Pair creation of bosons on a tree of five sites

The a are boson annihilation operators. Enclose the lowest eigenvalue E₀ of
  (a) H = 8a₁†a₁ + 8a₂†a₂ + 8a₃†a₃ + 8a₄†a₄ + 14a₅†a₅ + (a₁a₂ + a₂a₃ + 3a₂a₄ + 4a₄a₅ + h.c.)
  (b) H = 10a₁†a₁ + 10a₂†a₂ + 10a₃†a₃ + 10a₄†a₄ + 9a₅†a₅ + (4a₁a₂ + 4a₂a₃ + 3a₂a₄ + 4a₄a₅ + h.c.)
  (c) H = 8a₁†a₁ + 8a₂†a₂ + 8a₃†a₃ + 11a₄†a₄ + 11a₅†a₅ + (3a₁a₂ + 3a₂a₃ + 3a₂a₄ + 2a₄a₅ + h.c.)

Bounds are rounded outwards (lower ones down, upper ones up). Percentages come from the rounded numbers as printed.

(a) Write |A|² for A†A, and share each pair term between the squares of its two sites:
  |14a₁ + a₂†|² = 1 + 196a₁†a₁ + a₂†a₂ + (14a₁a₂ + h.c.)
  |a₁† + 14a₂ + a₃† + 3a₄†|² = 11 + a₁†a₁ + 196a₂†a₂ + a₃†a₃ + 9a₄†a₄ + (14a₁a₂ + a₃†a₁ + 3a₄†a₁ + 14a₂a₃ + 42a₂a₄ + 3a₄†a₃ + h.c.)
  |a₂† + 14a₃|² = 1 + a₂†a₂ + 196a₃†a₃ + (14a₂a₃ + h.c.)
  |3a₂† + 14a₄ + 3a₅†|² = 18 + 9a₂†a₂ + 196a₄†a₄ + 9a₅†a₅ + (42a₂a₄ + 9a₅†a₂ + 42a₄a₅ + h.c.)
  |5a₄† + 26a₅|² = 25 + 25a₄†a₄ + 676a₅†a₅ + (130a₄a₅ + h.c.)
Subtracting these from H with weights 1/28, 1/28, 1/28, 1/28, 1/52 leaves R, where
  364R = −578 + 351a₁†a₁ + 221a₂†a₂ + 351a₃†a₃ + 72a₄†a₄ + 247a₅†a₅ − (13a₃†a₁ + 39a₄†a₁ + 117a₅†a₂ + 39a₄†a₃ + h.c.).
The quadratic part of 364R is (13/17)|17a₂ − 9a₅|² + (3146/17)|a₅|² + (1/8)|−13a₁ − 13a₃ + 24a₄|² + (91/232)|29a₁ − 3a₃|² + (9464/29)|a₃|², so E₀ ≥ −289/182 ≥ −1.5880.

For an upper bound, take (16 − a₁†a₂† − a₂†a₃† − 3a₂†a₄† − 3a₄†a₅†)|0⟩. With amplitudes v₀ and vᵢⱼ, pair couplings g and frequencies ω, the energy is 2v₀Σ gᵢⱼvᵢⱼ + Σ (ωᵢ + ωⱼ)vᵢⱼ² over the squared norm. So ⟨H⟩ = [32·(−23) + 16 + 16 + 16·9 + 22·9]/276 = −181/138 ≤ −1.3115.

Hence −1.5880 ≤ E₀ ≤ −1.3115, a gap of 21% of the trial energy's depth below the vacuum (at 0). Numerically (uncertified) E₀ ≈ −1.5302, so the upper bound has 79% of the slack.

(b) Take
  |9a₁ + 2a₂†|² = 4 + 81a₁†a₁ + 4a₂†a₂ + (18a₁a₂ + h.c.)
  |4a₁† + 16a₂ + 4a₃† + 3a₄†|² = 41 + 16a₁†a₁ + 256a₂†a₂ + 16a₃†a₃ + 9a₄†a₄ + (64a₁a₂ + 16a₃†a₁ + 12a₄†a₁ + 64a₂a₃ + 48a₂a₄ + 12a₄†a₃ + h.c.)
  |a₂† + 4a₃|² = 1 + a₂†a₂ + 16a₃†a₃ + (4a₂a₃ + h.c.)
  |3a₂† + 16a₄ + 4a₅†|² = 25 + 9a₂†a₂ + 256a₄†a₄ + 16a₅†a₅ + (48a₂a₄ + 12a₅†a₂ + 64a₄a₅ + h.c.)
  |a₄† + 4a₅|² = 1 + a₄†a₄ + 16a₅†a₅ + (4a₄a₅ + h.c.)
Subtracting these from H with weights 1/9, 1/32, 1/2, 1/32, 1/2 leaves R, where
  288R = −1010 + 144a₁†a₁ + 223a₂†a₂ + 432a₃†a₃ + 351a₄†a₄ + 144a₅†a₅ − (144a₃†a₁ + 108a₄†a₁ + 108a₅†a₂ + 108a₄†a₃ + h.c.).
The quadratic part of 288R is 9|−3a₂ + 4a₅|² + 142|a₂|² + 9|4a₁ − 4a₃ − 3a₄|² + 18|4a₃ − 3a₄|² + 108|a₄|², so E₀ ≥ −505/144 ≥ −3.5070.

For an upper bound, take (16 − 3a₁†a₂† − 3a₂†a₃† − 2a₂†a₄† − 3a₄†a₅†)|0⟩. So ⟨H⟩ = [32·(−42) + 20·9 + 20·9 + 20·4 + 19·9]/287 = −733/287 ≤ −2.5540.

Hence −3.5070 ≤ E₀ ≤ −2.5540, a gap of 37% of the trial energy's depth below the vacuum (at 0). Numerically E₀ ≈ −3.2695, so the upper bound has 75% of the slack.

(c) Take
  |14a₁ + 3a₂†|² = 9 + 196a₁†a₁ + 9a₂†a₂ + (42a₁a₂ + h.c.)
  |3a₁† + 14a₂ + 3a₃† + 3a₄†|² = 27 + 9a₁†a₁ + 196a₂†a₂ + 9a₃†a₃ + 9a₄†a₄ + (42a₁a₂ + 9a₃†a₁ + 9a₄†a₁ + 42a₂a₃ + 42a₂a₄ + 9a₄†a₃ + h.c.)
  |3a₂† + 14a₃|² = 9 + 9a₂†a₂ + 196a₃†a₃ + (42a₂a₃ + h.c.)
  |3a₂† + 20a₄ + 2a₅†|² = 13 + 9a₂†a₂ + 400a₄†a₄ + 4a₅†a₅ + (60a₂a₄ + 6a₅†a₂ + 40a₄a₅ + h.c.)
  |a₄† + 10a₅|² = 1 + a₄†a₄ + 100a₅†a₅ + (10a₄a₅ + h.c.)
Subtracting these from H with weights 1/28, 1/28, 1/28, 1/40, 1/10 leaves R, where
  280R = −569 + 190a₁†a₁ + 37a₂†a₂ + 190a₃†a₃ + 162a₄†a₄ + 252a₅†a₅ − (90a₃†a₁ + 90a₄†a₁ + 42a₅†a₂ + 90a₄†a₃ + h.c.).
The quadratic part of 280R is 7|−a₂ + 6a₅|² + 30|a₂|² + 2|−5a₁ − 5a₃ + 9a₄|² + 140|a₁ − a₃|², so E₀ ≥ −569/280 ≥ −2.0322.

For an upper bound, take (12 − 2a₁†a₂† − 2a₂†a₃† − 2a₂†a₄† − a₄†a₅†)|0⟩. So ⟨H⟩ = [24·(−20) + 16·4 + 16·4 + 19·4 + 22]/157 = −254/157 ≤ −1.6178.

Hence −2.0322 ≤ E₀ ≤ −1.6178, a gap of 26% of the trial energy's depth below the vacuum (at 0). Numerically E₀ ≈ −1.9851, so the upper bound has 89% of the slack.